The monomer–dimer gas on the Cairo pentagonal lattice with two types of bond

The infinite Cairo pentagonal lattice has sites A to F in each cell (r₁,r₂). With a bare letter meaning cell 0, the bonds of type 1 are the translates of A–B, A–C, A–E(0,−1), B–C(1,0), B–D, B–F(0,−1), C–E, D–E and E–F(−1,0); those of type 2 are the translates of D–F. Dimers cover bonds, no two sharing a site, with activity 3z on type 1 and z on type 2, where z = 2. Bound the pressure p = lim (ln Z)/N per site.

Bounds are rounded outwards (lower ones down, upper ones up), and the gaps between them come from the printed numbers.

By Heilmann–Lieb the matching polynomial's roots are real, with squares x ≤ 4×9 = 36, as a path continues along bonds of total weight at most 9. So p is the mean of g(x) = ½ ln(1 + 2x), whose derivatives alternate in sign. By Godsil, ⟨xᵏ⟩ counts closed walks of length 2k on the tree of self-avoiding paths, each outward step weighted by its activity over z.

From A or C, the paths of 1, 2, … steps weigh 9, 72, 414, 2754, 17172, and the closed walks of 2, 4, … steps 9, 9² + 2×3×9 + 3×6 = 153, 9³ + 2×9×72 + 2×3×9² + 3×6² + 414 = 3033, then 64323 and 1419183.
From B or E, the paths of 1, 2, … steps weigh 12, 60, 468, 2916, 17604, and the closed walks of 2, 4, … steps 12, 12² + 2×3×6 + 2×3×4 = 204, 12³ + 2×12×60 + 2×3×6² + 2×3×4² + 468 = 3948, then 82176 and 1789908.
From D or F, the paths of 1, 2, … steps weigh 7, 60, 342, 2502, 15336, and the closed walks of 2, 4, … steps 7, 7² + 2×3×9 + 6 = 109, 7³ + 2×7×60 + 2×3×9² + 6² + 342 = 2047, then 41911 and 903457.
With four rings of 5 bonds per cell, of total weight 648, the mean first departs from that on the tree of all non-reversing paths at k = 5: 4115788/3 − 10×648/6 = 4112548/3.

For k = 0, 1, …, the moments mₖ = ⟨xᵏ⟩ begin 1, 28/3, 466/3, 9028/3, 188410/3, 4112548/3, 92490058/3, 2124685444/3. The means of (36 − x)xᵏ begin 80/3, 542/3, 7748/3, 136598/3, 2670212/3, 55561670/3.

A Gauss, Radau or Lobatto rule replaces the spectrum by a few weighted nodes with the same moments up to order K, fixing none, one or both ends of x's range as nodes. The others are the roots of a polynomial that is orthogonal under the weight which vanishes at those ends. The rule integrates a Hermite interpolant of g, whose remainder has one sign, so rules with a node at 0 give lower bounds and the others upper bounds.
K = 1: Lobatto gives (20/27) g(0) + (7/27) g(36), so p ≥ 0.556.
   Gauss gives g(28/3), so p ≤ 1.490.
K = 2: Radau gives (307/699) g(0) + (392/699) g(233/14), so p ≥ 0.991.
   Radau gives 0.9125 g(271/40) + (307/3507) g(36) ≈ 1.222 + 0.188, so p ≤ 1.410.
K = 3: Lobatto gives 0.3897 g(0) + 0.5823 g(3874/271) + 0.02804 g(36) ≈ 0 + 0.986 + 0.060, so p ≥ 1.046.
   Gauss, from the roots of 307x² − 7018x + 17814, gives 0.6230 g(2.908) + 0.3770 g(19.95) ≈ 0.598 + 0.700, so p ≤ 1.298.
K = 4: Radau, from the roots of 2969x² − 89036x + 524523, gives 0.2949 g(0) + 0.441756 g(8.05441) + 0.26330 g(21.934) ≈ 0 + 0.62720 + 0.50076, so p ≥ 1.127.
   Radau, from the roots of 27173x² − 560702x + 1167051, gives 0.5724 g(2.349) + 0.41809 g(18.29) + 0.0095509 g(36) ≈ 0.4980 + 0.7581 + 0.0205, so p ≤ 1.277.
K = 5: Lobatto, from the roots of 389017x² − 10802600x + 56383027, gives 0.2742 g(0) + 0.4200 g(6.968) + 0.3027 g(20.80) + 0.003062 g(36) ≈ 0 + 0.5678 + 0.5678 + 0.0066, so p ≥ 1.142.
   Gauss, from the roots of 154705x³ − 5617536x² + 49691819x − 56758632, gives 0.4504 g(1.337) + 0.3534 g(11.89) + 0.1962 g(23.09) ≈ 0.2930 + 0.5672 + 0.3781, so p ≤ 1.239.

Gaps are relative to the last row's midpoint, p ≈ 1.20, and K = 9 is skipped.
K | p ≥ | p ≤ | gap/p
6 | 1.170 | 1.232 | 5.2%
7 | 1.176 | 1.218 | 3.5%
8 | 1.188 | 1.216 | 2.3%
10 | 1.195 | 1.209 | 1.2%
11 | 1.1967 | 1.2057 | 0.75%
These rules and 11 exact moments took 0.1 s. The Mayer series begins 28/3 − 466/3 + 36112/9 − 376820/3 ≈ −121740, with growing terms. At K = 8, knowing only x ≤ 72 gives p ≤ 1.217, and having no ceiling p ≤ 1.218, which multiply the gap by 1.0 and 1.1.

The covered share of the sites is ρ = ⟨zx/(1 + zx)⟩. Its derivatives in x alternate too, and the rules without the top node are Padé approximants. These are the first few.
ρ ≤ 28z/(3 + 28z) ≤ 0.9492
ρ ≥ 392z/(42 + 699z) ≥ 0.5444
ρ ≤ (8596z + 53442z²)/(921 + 21054z + 53442z²) ≤ 0.8994
ρ ≥ (83132z + 1109454z²)/(8907 + 267108z + 1573569z²) ≥ 0.6733
K = 11 gives 0.782 ≤ ρ ≤ 0.813. The Bethe approximation, which ignores rings, gives p ≈ 1.2034, and that is not excluded by the bounds.